A local average in the hard-core lattice gas on the bow-tie lattice with two types of bond

The infinite bow-tie lattice has sites A and B in each cell (x,y). With a bare letter meaning cell 0, the bonds of type 1 are the translates of A–A(1,0), A–B and A–B(−1,0); those of type 2 are the translates of A–B(0,−1) and A–B(−1,−1). Each site holds n = 0 or 1 particles. The Boltzmann weight has a factor (1 − nᵢnⱼ) for each bond of type 1, (2/5)^(nᵢnⱼ) for each bond of type 2 and (1/2)^nᵢ for each site. Bound ⟨nᵢ⟩ on site A, averaged over the lattice's symmetries, in any periodic Gibbs state.

Bounds are rounded outwards (lower ones down, upper ones up), and the gaps between them come from the printed numbers.

Averaging over lattice symmetries keeps a state Gibbs. In a Gibbs state any finite set of free sites has Boltzmann probabilities given its boundary (the Dobrushin–Lanford–Ruelle equations), but the boundary's distribution is unknown. So any quantity's average lies between its least and greatest conditional mean, and terms that average to zero by symmetry may be added to it first. The tables give these conditional means, with one boundary state for each distinct row of means, and in each ⟨X⟩ is the wanted average. Boundary states that break an exclusion, or leave the free sites no allowed state, cannot occur and are left out.

Let site 0 = A be free, with the boundary 1 = A(1,0), 2 = A(−1,0), 3 = B, 4 = B(−1,0), 5 = B(0,−1), 6 = B(−1,−1). Take X = n₀ and Y = (n₁ + n₂)/2. By symmetry ⟨X⟩ = ⟨Y⟩.
boundary | odds 0:1 | X | Y | X − (X − Y) | X − (1/4)(X − Y)
000000 | 2:1 | 1/3 | 0 | 0 | 1/4
000001 | 5:1 | 1/6 | 0 | 0 | 0.125
000011 | 25:2 | 2/27 | 0 | 0 | 0.056
000100 | 1:0 | 0 | 0 | 0 | 0
010000 | 1:0 | 0 | 1/2 | 0.500 | 0.125
110000 | 1:0 | 0 | 1 | 1.000 | 1/4
X − (X − Y) is least at 000000, 000001 and two other rows, so ⟨X⟩ ≥ 0. X − (1/4)(X − Y) is greatest at 000000 and 110000, so ⟨X⟩ ≤ 1/4.

Let sites 0 = B(−1,0) and 1 = A be free, with the boundary 2 = A(−1,0), 3 = A(−1,1), 4 = A(0,1), 5 = A(1,0), 6 = B, 7 = B(0,−1), 8 = B(−1,−1). Take X = n₁, Y = n₅, V = n₀ and W = n₆. By symmetry ⟨X⟩ = ⟨Y⟩ and ⟨V⟩ = ⟨W⟩.
boundary | odds 00:01:10 | X | Y | V | W | X − (X − Y) | X − (5/24)(X − Y) − (5/24)(V − W)
0000000 | 2:1:1 | 1/4 | 0 | 1/4 | 0 | 0 | 0.146
0000001 | 10:2:5 | 2/17 | 0 | 5/17 | 0 | 0 | 0.032
0000011 | 50:4:25 | 4/79 | 0 | 25/79 | 0 | 0 | −0.026
0000100 | 2:0:1 | 0 | 0 | 1/3 | 1 | 0 | 0.139
0001000 | 2:0:1 | 0 | 1 | 1/3 | 0 | 1.000 | 0.139
0010000 | 10:5:2 | 5/17 | 0 | 2/17 | 0 | 0 | 5/24
0010001 | 5:1:1 | 1/7 | 0 | 1/7 | 0 | 0 | 0.083
0010011 | 25:2:5 | 1/16 | 0 | 5/32 | 0 | 0 | 0.017
0010100 | 5:0:1 | 0 | 0 | 1/6 | 1 | 0 | 0.174
0011000 | 5:0:1 | 0 | 1 | 1/6 | 0 | 1.000 | 0.174
1000000 | 1:0:0 | 0 | 0 | 0 | 0 | 0 | 0
1000100 | 1:0:0 | 0 | 0 | 0 | 1 | 0 | 5/24
1001000 | 1:0:0 | 0 | 1 | 0 | 0 | 1.000 | 5/24
X − (X − Y) is least at 0000000, 0000001 and eight other rows, so ⟨X⟩ ≥ 0. X − (5/24)(X − Y) − (5/24)(V − W) is greatest at 0010000, 1000100 and 1001000, so ⟨X⟩ ≤ 5/24.

Let sites 0 = B(−1,0), 1 = A and 2 = B be free, with the boundary 3 = A(−1,0), 4 = A(−1,1), 5 = A(0,1), 6 = A(1,0), 7 = B(0,−1), 8 = B(−1,−1), 9 = A(1,1). Take X = n₁, Y = (n₃ + n₆)/2, V = (n₀ + n₂)/2 and W = (n₇ + n₈)/2. By symmetry ⟨X⟩ = ⟨Y⟩ and ⟨V⟩ = ⟨W⟩.
boundary | odds 000:001:010:100:101 | X | Y | V | W | X − (6/25)(X − Y) − (5/31)(V − W) | X − (8/39)(X − Y)
0000000 | 4:2:2:2:1 | 2/11 | 0 | 3/11 | 0 | 0.094 | 0.145
0000001 | 10:2:5:5:1 | 5/23 | 0 | 9/46 | 0 | 0.134 | 0.173
0000010 | 20:10:4:10:5 | 4/49 | 0 | 15/49 | 1/2 | 0.0933 | 0.065
0000011 | 10:2:2:5:1 | 1/10 | 0 | 9/40 | 1/2 | 0.120 | 0.079
0000110 | 100:50:8:50:25 | 8/233 | 0 | 75/233 | 1 | 0.135 | 0.027
0000111 | 50:10:4:25:5 | 2/47 | 0 | 45/188 | 1 | 0.155 | 0.034
0001000 | 2:0:0:1:0 | 0 | 1/2 | 1/6 | 0 | 433/4650 | 0.103
0001010 | 2:0:0:1:0 | 0 | 1/2 | 1/6 | 1/2 | 0.174 | 0.103
0001110 | 2:0:0:1:0 | 0 | 1/2 | 1/6 | 1 | 0.254 | 0.103
0010000 | 50:10:25:10:2 | 25/97 | 0 | 12/97 | 0 | 0.176 | 0.205
0010010 | 25:5:5:5:1 | 5/41 | 0 | 6/41 | 1/2 | 0.150 | 0.097
0010110 | 25:5:2:5:1 | 1/19 | 0 | 3/19 | 1 | 0.176 | 0.042
0011000 | 5:0:0:1:0 | 0 | 1/2 | 1/12 | 0 | 0.107 | 0.103
0011010 | 5:0:0:1:0 | 0 | 1/2 | 1/12 | 1/2 | 0.187 | 0.103
0011110 | 5:0:0:1:0 | 0 | 1/2 | 1/12 | 1 | 0.268 | 0.103
1001000 | 1:0:0:0:0 | 0 | 1 | 0 | 0 | 0.240 | 8/39
1001010 | 1:0:0:0:0 | 0 | 1 | 0 | 1/2 | 0.321 | 8/39
1001110 | 1:0:0:0:0 | 0 | 1 | 0 | 1 | 0.401 | 8/39
X − (6/25)(X − Y) − (5/31)(V − W) is least at 0001000, so ⟨X⟩ ≥ 433/4650. X − (8/39)(X − Y) is greatest at 1001000, 1001010 and 1001110, so ⟨X⟩ ≤ 8/39.

Using every such identity gives a linear program for the boundary states' probabilities. Each row below adds one set of free sites, which replaces any that it contains. Gaps are relative to |⟨nᵢ⟩|, which is 0.117 at the last row's midpoint.
region added | unknowns | ⟨nᵢ⟩ ≥ | ⟨nᵢ⟩ ≤ | gap | time
each single site | 26 | 0.083 | 0.201 | 101% | 0.01 s
B(−1,−1), A | 45 | 0.097 | 0.178 | 69% | 0.01 s
B(−1,0), A | 117 | 0.110 | 0.137 | 23% | 0.04 s
A, A(1,0) | 201 | 0.110 | 0.122 | 10% | 0.06 s
B(−1,−1), B(0,−1), A | 183 | 0.110 | 0.122 | 10% | 0.04 s
B(−1,0), A, B | 157 | 0.110 | 0.122 | 10% | 0.03 s
B(−1,0), A, B, A(0,1) | 162 | 0.110 | 0.122 | 10% | 0.03 s
B(−1,−1), B(0,−1), B(−1,0), A, B | 221 | 0.1115 | 0.1211 | 8.2% | 0.06 s
B(−1,−1), B(0,−1), B(−1,0), A, B, A(0,1) | 183 | 0.1120 | 0.1203 | 7.1% | 0.04 s
B(−1,0), A, B, A(1,0), B(1,0), A(0,1), A(1,1) | 411 | 0.1152 | 0.1188 | 3.1% | 0.2 s

In row 9, the range is [0.0000, 0.2578] from one region and its own symmetries alone, [0.1038, 0.1429] with identities between single sites and [0.1120, 0.1210] with those between pairs. With the weight (2/5)^(nᵢnⱼ) changed to w^(nᵢnⱼ), row 9 gives [0.1018, 0.1116] at w = 1/6, [0.1056, 0.1148] at w = 1/4, [0.1197, 0.1268] at w = 3/5 and [0.1251, 0.1312] at w = 3/4.